Entropy of a five-colour plaquette model on the square lattice

Each site of the infinite square lattice has one of the colours a, b, c, d, e. Counting the distinct colours in it, each 2×2 block has Boltzmann weight 1 with two colours or three colours; and is otherwise forbidden. Bound κ = lim Z^(1/N), where Z sums these weights on a rectangle of N sites with free boundaries. The entropy per site is ln κ.

Bounds are rounded outwards (lower ones down, upper ones up). Gaps and percentages come from the printed numbers.

Let λₙ and μₙ be the growth factors of Z per row on an open strip and on a cylinder, with rows of n sites. Building Z column by column instead uses a matrix S that is symmetric, because the weights are mirror symmetric. Rayleigh's principle for S, with half of a strip as trial vector, gives κ^(n−m) ≥ λₙ/λₘ for odd m < n, and tr Sⁿ gives κⁿ ≤ μₙ for even n (Calkin–Wilf).

Each growth factor is the top eigenvalue of a transfer matrix T. Rows equivalent under spatial symmetry or any permutation of the states form one class. Entry (i, j) sums the weights of all rows of class j that can follow one of class i. Rows that are forbidden, or that nothing can follow, are left out.

Strip of 1, on a alone: λ₁ = 5.
Strip of 2, on aa, ab: T = [4 20; 5 14], so λ₂ = 9 + 5√5 ≈ 20.180. Closing it changes nothing, so μ₂ = λ₂.
Strip of 3, on aaa, aab, aba, abc: T = [4 32 20 60; 4 30 14 42; 5 28 14 30; 5 28 10 30] maps (29, 23, 20, 19) to (2392, 1884, 1639, 1559), so 1884/23 ≤ λ₃ ≤ 2392/29. Numerically, λ₃ ≈ 82.017.
Cylinder of 3, on aaa, aab, abc: T = [4 48 60; 4 38 30; 5 30 24] has the characteristic factor x³ − 66x² − 232x + 1560, so μ₃ ≈ 69.033.
Strip of 4, on aaaa, aaab, aaba, aabb, aabc, abab, abac, abba, abbc, abca, abcd: T = [4 32 32 12 96 20 120 16 48 60 120; 4 26 30 16 96 14 84 10 30 42 84; 4 30 24 10 66 14 72 14 42 30 60; 3 32 20 7 60 14 84 20 60 42 84; 4 32 22 10 62 10 60 14 42 30 60; 5 28 28 14 60 14 60 14 30 18 36; 5 28 24 14 60 10 52 10 30 22 40; 4 20 28 20 84 14 60 10 18 30 48; 4 20 28 20 84 10 60 6 18 30 56; 5 28 20 14 60 6 44 10 30 24 42; 5 28 20 14 60 6 40 8 28 21 49] maps (42, 33, 28, 32, 27, 24, 23, 26, 26, 22, 22) to (13960, 11050, 9360, 10706, 8890, 8034, 7714, 8680, 8656, 7410, 7302), so 8890/27 ≤ λ₄ ≤ 7410/22. Numerically, λ₄ ≈ 333.13.
Cylinder of 4, on aaaa, aaab, aabb, aabc, abab, abac, abcd: T = [4 64 24 192 20 120 120; 4 50 20 132 14 72 60; 3 40 27 120 14 60 48; 4 44 20 104 6 44 42; 5 56 28 72 14 60 24; 5 48 20 88 10 46 26; 5 40 16 84 4 26 41] maps (53, 35, 31, 27, 27, 25, 22) to (14560, 9644, 8570, 7366, 7443, 6933, 6089), so 7366/27 ≤ μ₄ ≤ 6933/25. Numerically, μ₄ ≈ 275.03.

Each eigenvalue lies between a Rayleigh quotient and the largest ratio (Tv)ᵢ/vᵢ of a positive vector (Collatz–Wielandt), and what follows uses those enclosures unrounded, or the exact values. The table takes the best m, and gives the least gap so far in ln κ over the entropy, Δ ≈ 1.40 per site. The time at n = 5 includes finding μ₅.
n | m | κ ≥ | κ ≤ | gap/Δ | time
2 | 1 | 4.0360 | 4.4923 | 7.7% | <0.01 s
3 | 1 | 4.0501 | – | 7.4% | <0.01 s
4 | 3 | 4.0617 | 4.0724 | 0.19% | 0.02 s
5 | 3 | 4.0618 | – | 0.19% | 0.08 s
6 | 5 | 4.06197 | 4.06244 | 0.0083% | 0.4 s
7 | 5 | 4.06198 | – | 0.0081% | 0.5 s
8 | 7 | 4.061981 | 4.062007 | 0.00046% | 19 s

Parity matters here: λ₃/λ₂ = 4.0642 exceeds κ.

Altogether 1.4016707 ≤ ln κ ≤ 1.4016772. Averaging each interaction independently, like Pauling, gives κ ≈ 5 × 4/5 = 4.0000, whose logarithm lies 1.1% of Δ below the lower bound.